Free energy of the lattice gas on the square lattice with two types of bond

The infinite square lattice has a site at each integer (x,y). Sites that differ by (1,0) share a bond of type 1, and those that differ by (0,1) share a bond of type 2. Each site holds n = 0 or 1 particles. The Boltzmann weight has a factor (4/3)^(nᵢnⱼ) for each bond of type 1, (1/10)^(nᵢnⱼ) for each bond of type 2 and 10^nᵢ for each site. Bound κ = lim Z^(1/N), where Z sums these weights on a rectangle of N sites with free boundaries. The free energy per site is −kT ln κ.

Bounds are rounded outwards (lower ones down, upper ones up), and the gaps between them come from the printed numbers.

Let λₙ and μₙ be the growth factors of Z per row on an open strip and on a cylinder, with rows of n sites along x. Building Z column by column instead uses a matrix S that is symmetric, because the weights are mirror symmetric. It is also positive semidefinite, by Schur's product theorem, since the matrix of weights along a bond of a row is. Rayleigh's principle for S, with half of a strip as trial vector, gives κ^(n−m) ≥ λₙ/λₘ for any m < n, and tr Sⁿ gives κⁿ ≤ μₙ (Calkin–Wilf).

Each growth factor is the top eigenvalue of a transfer matrix T. Rows equivalent under spatial symmetry form one class. Entry (i, j) sums the weights of all rows of class j that can follow one of class i.

Strip of 1, on 0, 1: T = [1 10; 1 1], so λ₁ = 1 + √10 ≈ 4.1623.
Strip of 2, on 00, 01, 11: 3T = [3 60 400; 3 33 40; 3 6 4] has the characteristic factor x³ − 40x² − 1377x + 26244, so λ₂ ≈ 18.731.
Cylinder of 2, joined both ways round, on 00, 01, 11: 9T = [9 180 1600; 9 99 160; 9 18 16] maps (12, 3, 1) to (2248, 565, 178), so 178 ≤ 9μ₂ ≤ 565/3. Numerically, μ₂ ≈ 20.499.
Strip of 3, on 000, 001, 010, 011, 101, 111: 9T = [9 180 90 2400 900 16000; 9 99 90 1320 90 1600; 9 180 9 240 900 1600; 9 99 9 132 90 160; 9 18 90 240 9 160; 9 18 9 24 9 16] maps (273, 77, 70, 22, 22, 7) to (207217, 58600, 53227, 16714, 16741, 5311), so 5311/7 ≤ 9λ₃ ≤ 58600/77. Numerically, λ₃ ≈ 84.438.
Cylinder of 3, on 000, 001, 011, 111: 27T = [27 810 10800 64000; 27 567 4320 6400; 27 324 756 640; 27 81 108 64] maps (263, 67, 19, 6) to (650571, 165570, 47013, 14964), so 165570/67 ≤ 27μ₃ ≤ 14964/6. Numerically, μ₃ ≈ 91.747.

Each eigenvalue lies between a Rayleigh quotient and the largest ratio (Tv)ᵢ/vᵢ of a positive vector (Collatz–Wielandt), and what follows uses those enclosures unrounded, or the exact values. The table takes the best m, and gives the least gap so far in ln κ over the estimated entropy, Δ ≈ 0.543 per site.
n | m | κ ≥ | κ ≤ | gap/Δ | time
2 | 1 | 4.5002 | 4.5276 | 1.1% | <0.01 s
3 | 2 | 4.5078 | 4.5103 | 0.10% | <0.01 s
4 | 3 | 4.50805 | 4.50836 | 0.013% | <0.01 s
5 | 4 | 4.508054 | 4.508102 | 0.0020% | <0.01 s
6 | 5 | 4.5080541 | 4.5080621 | 0.00033% | <0.01 s
7 | 6 | 4.5080541 | 4.5080556 | 6.1×10⁻⁵% | <0.01 s
8 | 7 | 4.50805419 | 4.50805446 | 1.1×10⁻⁵% | <0.01 s
9 | 8 | 4.5080541989 | 4.5080542460 | 1.9×10⁻⁶% | <0.01 s
10 | 9 | 4.5080541989 | 4.5080542079 | 3.7×10⁻⁷% | 0.01 s

Strips and cylinders with rows along y give 4.489 ≤ κ ≤ 4.509 up to n = 10.

Altogether 1.5058656189 ≤ ln κ ≤ 1.5058656210. With all weights raised to the powers 1 ∓ 0.0001, μ₁₀ gives κ ≤ 4.5076203052 and κ ≤ 4.5084881646. As ln κ is convex in that power, chords to κ ≥ 4.5080541989 bound its slope, the mean log weight per site: 0.962531 ≤ ⟨ln w⟩ ≤ 0.962599. So the entropy has 0.543266 ≤ ln κ − ⟨ln w⟩ ≤ 0.543335.